Weighted clusters for the spin-1/2 Heisenberg model in a field on the bilayer anisotropic triangular lattice, J = (1, 0.6, 0.2), h = 0.8

Spins 1/2 sit on the infinite bilayer anisotropic triangular lattice. Its 2D cell has two sites (A1, A2), and A1(0,1) is A1 shifted by (0,1) cells. Each cell's seven bonds form three symmetry classes:
class 1, J₁ = 1: A1–A1(0,1), A1–A1(1,−1), A2–A2(0,1), A2–A2(1,−1) (in a layer, making separate nets)
class 2, J₂ = 0.6: A1–A1(1,0), A2–A2(1,0) (in a layer, making chains)
class 3, J₃ = 0.2: A1–A2 (rungs, making dimers)
H = Σ J Sᵢ·Sⱼ − h Σ Sᶻᵢ counts each bond once, with h = 0.8 and ħ = 1. Bound the ground-state energy per site, e.

Bounds are rounded outwards (lower ones down, upper ones up). Unless stated otherwise, gaps and percentages come from the printed numbers.

Let c₁, c₂, c₃ be the means of ⟨S·S⟩ over each class and m that of ⟨Sᶻ⟩ over the sites. Then e = 2c₁ + 0.6 c₂ + 0.1 c₃ − 0.8 m. Let each bond take the field (4/27)|J| from each end. One bond splits by its total Sᶻ, with levels −0.75, 0.25, 11/108, 43/108 in class 1; −0.45, 0.15, 11/180, 43/180 in class 2; −0.15, 0.05, 11/540, 43/540 in class 3. Term by term, e ≥ −2 × 0.75 − 0.45 − (1/2) × 0.15 = −2.0250.

Any state bounds e from above. These repeat a unit along the given cell vectors, perhaps with commuting or disjoint gates on top, so that interval arithmetic can evaluate them on the infinite lattice.
optimized unit | repeated by | e ≤
ten unentangled spins | (2,1) (1,−2) | −0.4209
ten spins with 35 commuting gates exp(−iθSᶻSᶻ), one a bond, in local axes | (2,1) (1,−2) | −0.5443
two 12-site clusters | (3,0) (2,−4) | −0.5371
two 12-site clusters joined by six 4-site gates | (3,0) (2,−4) | −0.5784

For Anderson's cluster bound, spread one cell's total couplings, 4 for c₁, 1.2 for c₂, 0.2 for c₃ and −1.6 for m, over the matching terms in a cluster, to make an operator W. Averaged over its symmetry copies, ⟨W⟩ = 2e in the ground state, so e ≥ λ/2 for its lowest eigenvalue λ. The weights can be tuned, and other terms added with weights that cancel over equivalent places, since neither changes that average. These are six of 50 clusters tried with tuned weights, each the best trade-off of bound and simplicity in its size range, except V, picked as a weaker contrast:
I, A1 with five of its seven neighbours: A1, A2, A1(0,1), A1(0,−1), A1(1,−1), A1(−1,1)
II, A1 with its seven neighbours: A1, A2, A1(1,0), A1(−1,0), A1(0,1), A1(0,−1), A1(1,−1), A1(−1,1)
III, A1 with its seven neighbours and two further sites: A1, A2, A1(1,0), A1(−1,0), A1(0,1), A1(0,−1), A1(1,−1), A1(−1,1), A1(1,−2), A1(−1,2)
IV, a class-2 bond with its ten neighbours: A1, A1(1,0), A1(0,1), A1(1,−1), A2, A2(1,0), A1(−1,0), A1(2,0), A1(0,−1), A1(1,1), A1(−1,1), A1(2,−1)
V, a square with eight of its 16 neighbours: A1, A2, A2(1,0), A1(1,0), A1(0,1), A2(0,1), A1(1,−1), A2(1,−1), A1(−1,0), A2(−1,0), A1(2,0), A2(2,0)
VI, a class-2 bond with its ten neighbours and two further sites: A1, A1(1,0), A1(0,1), A1(1,−1), A2, A2(1,0), A2(0,1), A2(1,−1), A1(−1,0), A1(2,0), A1(0,−1), A1(1,1), A1(−1,1), A1(2,−1)

The table has certified lower bounds on e, with the number of free weights in brackets. The gap is from a row's best bound to the best trial state's energy, relative to that energy's magnitude, 0.5784.
cluster | sites | bonds by class | equal weights | tuned weights | added pair terms | added three-site terms | gap | seconds
I | 6 | 4+2+1 | −0.8837 | −0.6886 (2) | none free | none free | 19% | 0.7
II | 8 | 8+4+1 | −0.8704 | −0.6627 (5) | −0.6619 (9) | −0.6556 (20) | 13% | 1
III | 10 | 12+4+1 | −0.7673 | −0.6565 (7) | −0.6546 (17) | −0.6445 (55) | 11% | 5
IV | 12 | 12+8+2 | −0.8452 | −0.6562 (9) | −0.6536 (29) | −0.6451 (124) | 12% | 36
V | 12 | 8+6+6 | −1.1115 | −0.8242 (5) | −0.8231 (13) | −0.8167 (39) | 41% | 7
VI | 14 | 16+8+4 | −0.8137 | −0.6554 (12) | −0.6483 (44) | not run | 12% | 35
On III, tuned weights close 59% of the gap from −0.7673, added pair terms 1.0% and added three-site terms 5.3%. The 10 sites of III beat the 12 of V by 0.1722.

Number the sites of III from 1 to 10. Each row's terms share its weight evenly.
for | terms | equal weight | mean in a ground state of that W | tuned weight
c₁ | 1–5, 1–6, 1–7, 1–8 | 4/3 | −0.305 | 3.411
c₁ | 3–5, 3–7, 4–6, 4–8 | 4/3 | −0.424 | 0.307
c₁ | 5–10, 6–9, 7–9, 8–10 | 4/3 | −0.370 | 0.282
c₂ | 1–3, 1–4 | 0.6 | 0.111 | 0.347
c₂ | 5–8, 6–7 | 0.6 | 0.093 | 0.853
c₃ | 1–2 | 0.2 | −0.157 | 0.2
m | 1 | −0.16 | −0.030 | −0.742
m | 2 | −0.16 | 0.465 | −0.023
m | 3, 4 | −0.32 | 0.164 | −0.088
m | 5, 6, 7, 8 | −0.64 | −0.041 | −0.691
m | 9, 10 | −0.32 | 0.200 | −0.056
Equal weights let m be −0.041 on site 5 but 0.465 on the equivalent site 2. Tuning gives these two terms the weights −0.17 and −0.023, and both means become 0.070 in a mixture of the tuned W's lowest states. For total Sᶻ = −1, 0, 1, 2, 3, W's lowest levels are −1.2803, −1.3130, −1.3130, −1.3129, −1.2752, and no other sector goes below the least of them. With these rounded weights, interval Cholesky factorization proves W ≥ −1.3131, so e ≥ −0.6566. The table's −0.6565 comes from a separate certificate, with the weights tuned to seven decimals.

That optimum still tells apart operators that the lattice makes equivalent. Added terms equalize the sets (a), (b) and (c) in turn, each the best of up to four tried, using three of the ten further free weights.
set | added terms | mean just before its turn | weight
(a) | SˣSˣ + SʸSʸ on 1–9, 1–10 | 0.145 | −0.187
(a) | SˣSˣ + SʸSʸ on 5–7, 6–8 | 0.169 | 0.187
(b) | Sᶻ₁Sᶻ₉, Sᶻ₁Sᶻ₁₀ | 0.068 | −0.147
(b) | Sᶻ₅Sᶻ₇, Sᶻ₆Sᶻ₈ | 0.083 | 0.147
(c) | Sᶻ₄Sᶻ₉, Sᶻ₄Sᶻ₁₀, Sᶻ₃Sᶻ₉, Sᶻ₃Sᶻ₁₀ | 0.006 | −0.051
(c) | Sᶻ₅Sᶻ₆, Sᶻ₇Sᶻ₈ | 0.030 | 0.051
The eleven earlier weights are now 3.426, 0.35, 0.224, 0.419, 0.781, 0.2, −0.737, −0.019, −0.101, −0.693, −0.05. With this rounding, W ≥ −1.3096, so e ≥ −0.6548, a gain of 0.0018. With unrounded weights, the three steps bring 51%, 33% and 16% of the gain. The table's −0.6546 comes from a separate certificate, with all 17 free weights tuned to seven decimals.

The best lower bound is the table's entry for III with added three-site terms, whose certificate isn't printed. So −0.6445 ≤ e ≤ −0.5784, which is 0.1575 to 0.2236 below the unentangled state's −0.4209. Diagonalizing 16 sites with periods (3,−2) (1,2) gives an uncertified −0.6042.
uncertified mean | optimum of cluster III | best trial state | difference × coefficient in e
c₁ | −0.3287 | −0.3121 | 0.0332
c₂ | 0.1331 | 0.1849 | 0.0311
c₃ | −0.1901 | −0.1295 | 0.0061
m | 0.0599 | 0.0653 | −0.0043
The last column adds up to 0.0661, which is cluster III's gap.

Retuning cluster IV, without added terms, at other values of h gives these bounds, beside its uncertified means:
h | e ≥ | c₁ | c₂ | c₃ | m
0.2 | −0.6295 | −0.33 | 0.09 | −0.17 | 0.02
0.4 | −0.6349 | −0.33 | 0.09 | −0.17 | 0.04
0.6 | −0.6437 | −0.33 | 0.09 | −0.16 | 0.05
1 | −0.6723 | −0.31 | 0.10 | −0.15 | 0.09
1.2 | −0.6923 | −0.30 | 0.10 | −0.14 | 0.11
1.6 | −0.7440 | −0.28 | 0.10 | −0.12 | 0.15
Used as a trial state at another h, the original ground state has energy e + (−m)(h − 0.8), which can't be below that row's bound. Since e ≤ −0.5784, h = 1.6 gives m ≤ (−0.7440 + 0.5784)/(−0.8) ≤ 0.207 and h = 0.2 gives m ≥ (−0.6295 + 0.5784)/0.6 ≥ −0.086.